How densely can fermions fill a Landau level with some angular momenta forbidden?

Fermions with two flavours occupy one Landau level of the infinite plane, with magnetic length 1, and m is a pair's relative angular momentum. We bound the greatest filling ν, in particles per flux quantum, at which (a) no pair has m = 1 or 5; (b) no pair has m = 0, 1, 2 or 3; (c) no pair has m = 0, 1, 2, 3 or 5.

Ceilings on ν are rounded up, and ratios come from the printed numbers.

The guiding centres Rⱼ have a structure factor s = ⟨|Σⱼ exp(ik·Rⱼ)|²⟩/N ≥ 0, averaged over angles and without the mean density's peak. Write x = k² and [f] = ∫s f exp(−x/2) dx. A particle has on average aₘ = 2ν − 2(−1)ᵐ + [Lₘ] ≥ 0 partners of relative angular momentum m, with Laguerre's Lₘ(x). Swapping a pair's flavours gives −(−1)ᵐ, so the SU(2) generators' structure factor, also nonnegative, has moments [Lₘ]′ = 3 − (3/2)aₘ for even m and −3 + (1/2)aₘ for odd m. A nonnegative function has a nonnegative moment, and adding amplitudes until only ν is left caps ν. Interval arithmetic proves each inequality for all x ≥ 0.

(a) a₁ = a₅ = 0. Halperin's state, with powers 7 (like) and 6 (unlike), reaches ν = 2/13.
W = 0.585L₀ + 0.245L₁ + 0.15L₂ − 0.015L₃ + 0.03L₄ − 0.01L₅ = 0.985 − 0.57x + 0.185x²/2 − 0.005x³/6 − 0.02x⁴/24 + 0.01x⁵/120 ≥ 0
Y = 0.39L₀ + 0.19L₁ + 0.1L₂ + 0.03L₃ + 0.02L₄ = 0.73 − 0.56x + 0.31x²/2 − 0.11x³/6 + 0.02x⁴/24 ≥ 0

x | 0.5 | 1 | 2 | 3.4 | 3.9 | 8.5 | 15
W | 0.723 | 0.506 | 0.198 | 0.010 | 0.002 | 1.659 | 31.53
Y | 0.487 | 0.308 | 0.097 | 0.009 | 0.009 | 0.260 | 7.518

So 0 ≤ [W] + [Y]′ = 1.96 − 1.97ν, and ν ≤ 0.9950.

(b) a₀ = a₁ = a₂ = a₃ = 0. Halperin's state, with powers 5 (like) and 4 (unlike), reaches ν = 2/9.
W = 0.517L₀ + 0.2595L₁ + 0.1505L₂ + 0.0595L₃ + 0.015L₄ − 0.001L₅ = 1.0005 − 0.794x + 0.409x²/2 − 0.1095x³/6 + 0.01x⁴/24 + 0.001x⁵/120 ≥ 0
Y = 0.01L₀ − 0.001L₁ + 0.007L₂ − 0.001L₃ + 0.01L₄ = 0.025 − 0.05x + 0.064x²/2 − 0.039x³/6 + 0.01x⁴/24 ≥ 0

x | 0.5 | 1.2 | 2 | 3.1 | 4 | 6.8 | 12.9
W | 0.652 | 0.312 | 0.091 | 0.002 | 0.044 | 0.331 | 0.127
Y | 0.007 | 0.001 | 0.008 | 0.022 | 0.028 | 0.012 | 2.290

So 0 ≤ [W] + [Y]′ + 0.001a₅ = 0.816 − 2.001ν, and ν ≤ 0.4078.

(c) a₀ = a₁ = a₂ = a₃ = a₅ = 0. Halperin's state, with powers 7 (like) and 6 (unlike), reaches ν = 2/13.
W = 0.456L₀ + 0.261L₁ + 0.1505L₂ + 0.079L₃ + 0.0375L₄ + 0.0135L₅ + 0.005L₆ = 1.0025 − 1.0465x + 0.8225x²/2 − 0.464x³/6 + 0.18x⁴/24 − 0.0435x⁵/120 + 0.005x⁶/720 ≥ 0
Y = 0.054L₀ + 0.012L₁ + 0.025L₂ + 0.022L₃ + 0.025L₄ + 0.015L₅ + 0.006L₆ = 0.159 − 0.339x + 0.481x²/2 − 0.392x³/6 + 0.19x⁴/24 − 0.051x⁵/120 + 0.006x⁶/720 ≥ 0

x | 0.5 | 1.2 | 2 | 2.9 | 4 | 6.7 | 8.9 | 16.2
W | 0.573 | 0.220 | 0.045 | 0.0004 | 0.024 | 0.040 | 0.012 | 0.811
Y | 0.042 | 0.001 | 0.034 | 0.083 | 0.095 | 0.003 | 0.214 | 1.702

So 0 ≤ [W] + [Y]′ + 0.004a₆ = 0.774 − 2.005ν, and ν ≤ 0.3861.

Optimized ceilings on ν follow, first from the pair constraints up to a given m, and last with one group of them left out.

Constraints | (a) | (b) | (c) | Time
m ≤ 3 | – | 0.5001 | – | 0.03 s
m ≤ 5 | 0.9654 | 0.4001 | 0.4001 | 0.06 s
m ≤ 7 | 0.8888 | 0.3929 | 0.3806 | 0.05 s
m ≤ 11 | 0.8758 | 0.3779 | 0.3557 | 0.08 s
m ≤ 15 | 0.8688 | 0.3718 | 0.3431 | 0.1 s
m ≤ 19 | 0.8613 | 0.3705 | 0.3343 | 0.2 s
m ≤ 18 without aₘ ≥ 0 | 0.8817 | 0.3904 | 0.3785 | –
m ≤ 19 without the flavour channel | none found | 0.3985 | 0.3985 | –

So the greatest filling lies (a) between 2/13 and 0.8613, a ratio of 5.60; (b) between 2/9 and 0.3705, a ratio of 1.67; (c) between 2/13 and 0.3343, a ratio of 2.17. With pair constraints alone, the relaxations' optima begin with these uncertified amplitudes, where 0 means under 0.0005:

m | 0 | 1 | 2 | 3 | 4 | 5 | 6 | 7 | 8 | 9
(a) aₘ | 0.83 | 0 | 1.79 | 6.29 | 0.83 | 0 | 0 | 0.67 | 0.03 | 6.37
(b) aₘ | 0 | 0 | 0 | 0 | 3.31 | 2.75 | 0 | 0 | 0 | 0
(c) aₘ | 0 | 0 | 0 | 0 | 3.07 | 0 | 0 | 3.85 | 0 | 0